A two-electron Si quantum dot in a magnetic field

Two electrons move in a continuous plane with ħω₀ = 0.5 meV of parabolic confinement and a perpendicular field of 0.2 T. Si is modelled by one band with m* = 0.19, dielectric constant 11.7 and |g*| = 2, taking 1 hartree = 27211.4 meV and μ_B = 0.057884 meV/T as exact. Is the ground state a singlet or a triplet?

Bounds on ε, on energies and on the fields at which levels change order are rounded outwards (lower ones down, upper ones up). Percentages come from the printed bounds.

In meV, ½ħω_c = 0.057884 × 0.2/0.19 = 0.060931, ħω = √(0.5² + 0.060931²) = 0.50370, and the effective hartree is 27211.4 × 0.19/11.7² = 37.769. So the relative motion is p² + r²/4 + λ/r with λ = √(37.769/0.50370) = 8.6593. If λ/r raises its lowest level of angular momentum m by ε, the energy is 0.50370(2 + m + ε) − 0.060931m, less 2 × 0.057884 × 0.2 = 0.02315 for the triplets of odd m. Only m ≥ 0 can win.

In the free state, Bazley gives ε ≥ min(λ/⟨r⟩, 2), and first order ε ≤ λ⟨r⟩/(2m + 1). The tangent 1/r ≥ 3/2a − r²/2a³ leaves an oscillator.
m | ⟨r⟩ | Bazley | a | tangent | first order
0 | √(π/2) | 2.000 | 2.7 | 4.8107 + 1(√0.1201 − 1), so 4.157 | 10.853
1 | (3/2)√(π/2) | 2.000 | 2.8 | 4.6389 + 2(√0.2111 − 1), so 3.557 | 5.427
2 | (15/8)√(π/2) | 2.000 | 3.1 | 4.1900 + 3(√0.4187 − 1), so 3.131 | 4.070

Now let f be that state times n powers of r. Rayleigh–Ritz gives upper bounds, and the inner projection λ/r ≥ λ|g⟩⟨g|r|g⟩⁻¹⟨g|, on the functions g = (free Hamiltonian − energy)f, gives lower ones.
m | at λ = 0 | simple bounds | n = 8
0 | 1.007 | [3.101, 6.475] | [3.46384, 3.46385]
1 | 1.427 | [3.218, 4.161] | [3.46025, 3.46026]
2 | 1.893 | [3.470, 3.943] | [3.63544, 3.63545]
The tangent at a = 3.3 puts m = 3 above 3.730 even with the Zeeman term, and rises by about 0.30 for each further m. So the ground state is the m = 1 triplet, with the m = 0 singlet 0.00358 to 0.00360 meV higher. Of the listed m, the simple bounds would leave m = 0, 1 and 2 open.

The first five m have these energies at other fields, where a higher m may lie lower.
B (T) | ħω | λ | m = 0 | m = 1 | m = 2 | m = 3 | m = 4
0 | √(0.25 + 0²) = 0.5000 | 8.691 | [3.444, 3.445] | [3.524, 3.525] | [3.735, 3.736] | [4.031, 4.032] | [4.381, 4.382]
0.05 | √(0.25 + 0.015233²) = 0.50023 | 8.689 | [3.445, 3.446] | [3.504, 3.505] | [3.706, 3.707] | [3.981, 3.982] | [4.322, 4.323]
0.1 | √(0.25 + 0.03047²) = 0.5009 | 8.683 | [3.449, 3.450] | [3.487, 3.488] | [3.679, 3.680] | [3.934, 3.935] | [4.266, 4.267]
0.3 | √(0.25 + 0.09140²) = 0.5083 | 8.620 | [3.487, 3.488] | [3.443, 3.444] | [3.601, 3.602] | [3.778, 3.779] | [4.078, 4.079]
0.4 | √(0.25 + 0.1219²) = 0.5146 | 8.567 | [3.520, 3.521] | [3.435, 3.436] | [3.578, 3.579] | [3.717, 3.718] | [4.003, 4.004]
0.6 | √(0.25 + 0.1828²) = 0.5324 | 8.423 | [3.612, 3.613] | [3.446, 3.447] | [3.561, 3.562] | [3.628, 3.629] | [3.891, 3.892]

These selected pairs of levels provably change order:
m | n | between (T) | width/upper end | time
0 and 1 | 2 | not resolved | – | –
0 and 1 | 3 | 0.01 and 1.10 | 99% | 0.45 s
0 and 1 | 4 | 0.133 and 0.195 | 32% | 0.36 s
0 and 1 | 6 | 0.19130 and 0.19131 | 0.0052% | 0.21 s
1 and 3 | 8 | 1.01602 and 1.01603 | 0.00098% | 0.31 s
1 and 2 | 8 | 1.93925 and 1.93926 | 0.00052% | 0.34 s